An off-centre donor in a parabolic well

The confinement has ω_z = 0.25. In effective atomic units and without spin, H = ½p² + 0.03125(z − 0.5)² − 1/r. Enclose E, the second level with L_z = m = 0, in the 3D continuum.

Bounds, including intermediate ones, are rounded outwards (lower ones down, upper ones up). Gaps and percentages come from the printed numbers.

Expanded, H = H₀ − 1/r with H₀ = ½p² + 0.03125z² − 0.03125z + 0.0078125. Its spectrum in the sector starts at E₀ = 0.5·0.25 = 0.125.

Dropping the harmonic terms leaves the Coulomb level n = 2, so E ≥ −1/8. Giving 0.43p² to the attraction puts its level n = 2 at −0.125/0.86. Then H₀ − 0.43p² starts at 0.125·√0.14 ≥ 0.0467. Together, E ≥ −0.0987.

To prove E ≥ ε, show that H − ε has at most one negative eigenvalue. For a share t of the kinetic energy, write H − ε = [t(p² + λ²)/2 − 1/r] + W. The bracket is diagonal in the Sturmians, which are Coulomb functions with the common exponent λ and ⟨1/r⟩ = 1. Its entries are tλn − 1, with n = radial nodes + ℓ + 1, so only the first few are negative. If W ≥ 0, then W ≥ WP(PWP)⁻¹PW for any projector P (Aronszajn), and with P on a few Sturmians that leaves a finite matrix.

Now P takes all Sturmians with n ≤ N. The upper bound is Rayleigh–Ritz's in the same shells, with its own λ, and both are checked in interval arithmetic.
N | functions | λ | t | lower | upper | gap/binding | seconds, given λ
2 | 3 | 0.9 | 0.4 | −0.066 | 0.10 | 1.2 | 0.01
3 | 6 | 0.65 | 0.56 | −0.036 | 0.023 | 0.41 | 0.01
5 | 15 | 0.8 | 0.384 | −0.0252 | −0.0093 | 0.11 | 0.02
7 | 28 | 1 | 0.257 | −0.0211 | −0.0157 | 0.038 | 0.02
10 | 55 | 1 | 0.253 | −0.01876 | −0.01770 | 0.0074 | 0.02
14 | 105 | 1.2 | 0.18 | −0.018177 | −0.018062 | 8.0e-4 | 0.03
20 | 210 | 1.5 | 0.12 | −0.0180932 | −0.01808947 | 2.6e-5 | 0.08
28 | 406 | 1.5 | 0.12 | −0.018090177 | −0.018090133 | 3.1e-7 | 0.2
The binding energy obeys 0.143090133 ≤ E₀ − E ≤ 0.143090177, and relative gaps use its lower end. The earlier lower bounds fall short of the best upper one by 75% (free atom) and 56% (shared kinetic energy). For a host like InAs (mass 0.023, permittivity 15) the energy unit is 2.78 meV, so this level lies about 0.398 meV below E₀.

Keeping only the lowest angular momenta, at N = 20 and the same λ, with t searched afresh:
max ℓ | its weight in ψ at N = 28 (uncertified) | lower | upper
0 | 0.6566 | −0.27 | 0.11
1 | 0.0372 | −0.14 | 0.063
2 | 0.2382 | −0.078 | 0.011
3 | 0.0130 | −0.042 | 0.004
4 | 0.0418 | −0.030 | −0.0106

The best Ritz function's moments (uncertified) are ⟨1/r⟩ ≈ 0.280, ⟨x² + y²⟩ ≈ 30.8, ⟨z²⟩ ≈ 2.26 and ⟨z⟩ ≈ 0.575.

Other levels, bounded the same way:
sector | level | lower | upper | level − E ≥ | ≤
m = 1 | 1 | −0.04395 | −0.04393 | −0.02586 | −0.02583
m = 2 | 1 | 0.05052 | 0.05054 | 0.06861 | 0.06864
m = 0 | 1 | −0.46635 | −0.46634 | −0.44826 | −0.44824

Varying a factor on the confining frequencies:
factor | E₀ | binding at least | at most
0.3 | 0.0375 | 0.13954 | 0.13955
0.7 | 0.0875 | 0.14185 | 0.14187
1 | 0.125 | 0.14309 | 0.14310
1.4 | 0.175 | 0.14464 | 0.14465